Weighted clusters for the spin-1/2 XY model on the Cairo pentagonal lattice with the diagonals of its pentagons, J = (1, 1, 1, 1, 1), Δ = 0

Spins 1/2 sit on the infinite Cairo pentagonal lattice with the diagonals of its pentagons. Its 2D cell has six sites (A1, A2, B1 to B4), and B3(0,1) is B3 shifted by (0,1) cells. Each cell's 30 bonds form five symmetry classes:
class 1, J₁ = 1: A1–B1, A1–B2, A1–B3(0,1), A1–B4(1,0), A2–B1(−1,0), A2–B2, A2–B3, A2–B4(0,−1) (making a connected net)
class 2, J₂ = 1: B1–B3, B2–B4 (making dimers)
class 3, J₃ = 1: A1–A2, A1–A2(1,0), A1–A2(0,1), A1–A2(1,1) (diagonals, making a connected net)
class 4, J₄ = 1: B1–B2, B1–B2(1,0), B1–B4(1,0), B1–B4(1,−1), B2–B3, B2–B3(0,1), B3–B4(0,−1), B3–B4(1,−1) (diagonals, making a connected net)
class 5, J₅ = 1: A1–B1(0,1), A1–B2(1,0), A1–B3, A1–B4, A2–B1, A2–B2(0,−1), A2–B3(−1,0), A2–B4 (diagonals, making a connected net)
H = Σ J (SˣᵢSˣⱼ + SʸᵢSʸⱼ + Δ SᶻᵢSᶻⱼ) counts each bond once, with Δ = 0 and ħ = 1. Bound the ground-state energy per site, e.

Bounds are rounded outwards (lower ones down, upper ones up), and a tiny safety margin can shift even round values. Gaps and percentages come from the printed numbers.

Let t₁, t₂, t₃, t₄, t₅ be the means of ⟨SˣSˣ + SʸSʸ⟩ over each class and z₁, z₂, z₃, z₄, z₅ those of ⟨SᶻSᶻ⟩ over each class. Then e = (4/3)t₁ + (1/3)t₂ + (2/3)t₃ + (4/3)t₄ + (4/3)t₅. One bond splits by its total Sᶻ, with levels −0.5, 0.5, 0. Term by term, e ≥ −5 × 0.5 = −2.5000.

Any state bounds e from above. These repeat a unit along the given cell vectors, perhaps with commuting or disjoint gates on top, so that interval arithmetic can evaluate them on the infinite lattice.
optimized unit | repeated by | e ≤
24 unentangled spins | (1,0) (0,4) | −0.4396
24 spins with 120 commuting gates exp(−iθSᶻSᶻ), one a bond, in local axes | (1,0) (0,4) | −0.4838
one 15-site and one 9-site cluster | (1,0) (0,4) | −0.4647
one 15-site and one 9-site cluster joined by five 4-site and two 2-site gates | (1,0) (0,4) | −0.4787

For Anderson's cluster bound, spread one cell's total couplings, 8 for t₁, 2 for t₂, 4 for t₃, 8 for t₄, 8 for t₅, 0 for z₁, 0 for z₂, 0 for z₃, 0 for z₄ and 0 for z₅, over the matching terms in a cluster, to make an operator W. Averaged over its symmetry copies, ⟨W⟩ = 6e in the ground state, so e ≥ λ/6 for its lowest eigenvalue λ. The weights can be tuned, and other terms added with weights that cancel over equivalent places, since neither changes that average. These are five of 38 clusters tried with tuned weights, each the best trade-off of bound and simplicity in its size range, except IV, picked as a weaker contrast:
I, B1 with six of its nine neighbours: B1, A1, A2(1,0), B2(1,0), B4(1,0), A2, A1(0,−1)
II, B1 with eight of its nine neighbours: B1, A1, A2(1,0), B2(1,0), B4(1,0), A2, A1(0,−1), B2, B4(1,−1)
III, B1 with its nine neighbours and two further sites: B1, B3, A1, A2(1,0), A2, A1(0,−1), B2, B4(1,−1), B2(1,0), B4(1,0), A1(1,0), A2(1,1)
IV, a class-2 bond with its ten neighbours: B1, B3, B2, B4(1,−1), A1, A2, A1(0,−1), A2(1,0), B2(1,0), B2(0,−1), B4(1,0), B4(0,−1)
V, B1 with its nine neighbours and four further sites: B1, B3, A1, A2(1,0), A2, A1(0,−1), B2, B4(1,−1), B2(1,0), B4(1,0), B2(0,−1), B4(0,−1), A1(1,0), A2(1,1)

The table has certified lower bounds on e, with the number of free weights in brackets. The gap is from a row's best bound to the best trial state's energy, relative to that energy's magnitude, 0.4838.
cluster | sites | bonds by class | equal weights | tuned weights | added pair terms | added four-site terms | gap | seconds
I | 7 | 4+1+4+2+4 | −0.7851 | −0.6504 (8) | none free | −0.6504 (9) | 34% | 0.3
II | 9 | 8+1+4+4+4 | −0.7610 | −0.5918 (14) | −0.5856 (16) | not run | 21% | 0.6
III | 12 | 12+2+7+6+8 | −0.6534 | −0.5612 (30) | −0.5587 (38) | not run | 15% | 6
IV | 12 | 12+3+4+8+8 | −0.6583 | −0.5647 (12) | none free | not run | 17% | 2
V | 14 | 14+3+7+8+10 | −0.6308 | −0.5525 (38) | −0.5515 (56) | not run | 14% | 28
On V, tuned weights close 53% of the gap from −0.6308 and added pair terms 0.68%.

Number the sites of I from 1 to 7. Each row's terms share its weight evenly.
for | terms | equal weight | mean in a ground state of that W | tuned weight
t₁ | 1–2, 1–3 | 4 | 0.199 | 5.96
t₁ | 2–5, 3–4 | 4 | −0.265 | 2.04
t₂ | 4–5 | 2 | 0.216 | 2
t₃ | 2–3 | 1 | 0.163 | 1.15
t₃ | 2–6, 3–7 | 2 | −0.357 | 0.3
t₃ | 6–7 | 1 | 0.159 | 2.55
t₄ | 1–4, 1–5 | 8 | −0.312 | 8
t₅ | 1–6, 1–7 | 4 | −0.235 | 5.51
t₅ | 2–4, 3–5 | 4 | −0.265 | 2.49
z₁ | 1–2, 1–3 | 0 | 0.030 | 0.01
z₁ | 2–5, 3–4 | 0 | −0.076 | −0.01
z₂ | 4–5 | 0 | 0.034 | 0
z₃ | 2–3 | 0 | 0.013 | −0.24
z₃ | 2–6, 3–7 | 0 | −0.127 | 1.73
z₃ | 6–7 | 0 | 0.017 | −1.49
z₄ | 1–4, 1–5 | 0 | −0.104 | 0
z₅ | 1–6, 1–7 | 0 | −0.055 | 0.65
z₅ | 2–4, 3–5 | 0 | −0.076 | −0.65
Equal weights let t₁ be −0.265 on 2–5 but 0.199 on the equivalent 1–2. Tuning gives these two terms the weights 1.0 and 3.0, and both means become 0.001 in a mixture of the tuned W's lowest states. For total Sᶻ = 1/2, 3/2, 5/2, 7/2, W's lowest levels are −3.9033, −3.8885, −3.4018, 0.0000. With these rounded weights, interval Cholesky factorization proves W ≥ −3.9034, so e ≥ −0.6506. The table's −0.6504 comes from a separate certificate, with the weights tuned to seven decimals.

The best lower bound is the table's entry for V with added pair terms, whose certificate isn't printed. So −0.5515 ≤ e ≤ −0.4838, which is 0.0442 to 0.1119 below the unentangled state's −0.4396.
uncertified mean | optimum of cluster V | best trial state | difference × coefficient in e
t₁ | −0.0050 | −0.0056 | −0.0008
t₂ | 0.1170 | 0.1269 | 0.0033
t₃ | −0.2429 | −0.1762 | 0.0445
t₄ | −0.2422 | −0.2206 | 0.0288
t₅ | −0.0742 | −0.0804 | −0.0083
z₁ | −0.0041 | −0.0027 | 0.0000
z₂ | 0.0171 | 0.0129 | 0.0000
z₃ | −0.0668 | −0.0207 | 0.0000
z₄ | −0.0596 | −0.0324 | 0.0000
z₅ | −0.0264 | −0.0120 | 0.0000
The last column adds up to 0.0675, which differs from cluster V's gap of 0.0677 owing to rounding.

Retuning cluster III, without added terms, at other values of Δ gives these bounds, beside some of its uncertified means:
Δ | e ≥ | z₁ | z₂ | z₃ | z₄ | z₅
−0.6 | −0.7501 | 0.25 | 0.25 | 0.25 | 0.25 | 0.25
−0.4 | −0.5085 | 0.01 | 0.04 | −0.04 | −0.05 | 0.01
−0.2 | −0.5307 | −0.002 | 0.02 | −0.06 | −0.06 | −0.02
0.2 | −0.5963 | −0.01 | 0.02 | −0.07 | −0.07 | −0.04
0.4 | −0.6355 | −0.01 | 0.02 | −0.07 | −0.07 | −0.05
0.8 | −0.7255 | −0.01 | 0.03 | −0.09 | −0.09 | −0.05
Used as a trial state at another Δ, the original ground state has energy e + ((4/3)z₁ + (1/3)z₂ + (2/3)z₃ + (4/3)z₄ + (4/3)z₅)(Δ), which can't be below that row's bound. Since e ≤ −0.4838, Δ = 0.8 gives (4/3)z₁ + (1/3)z₂ + (2/3)z₃ + (4/3)z₄ + (4/3)z₅ ≥ (−0.7255 + 0.4838)/0.8 ≥ −0.303 and Δ = −0.4 gives (4/3)z₁ + (1/3)z₂ + (2/3)z₃ + (4/3)z₄ + (4/3)z₅ ≤ (−0.5085 + 0.4838)/(−0.4) ≤ 0.062.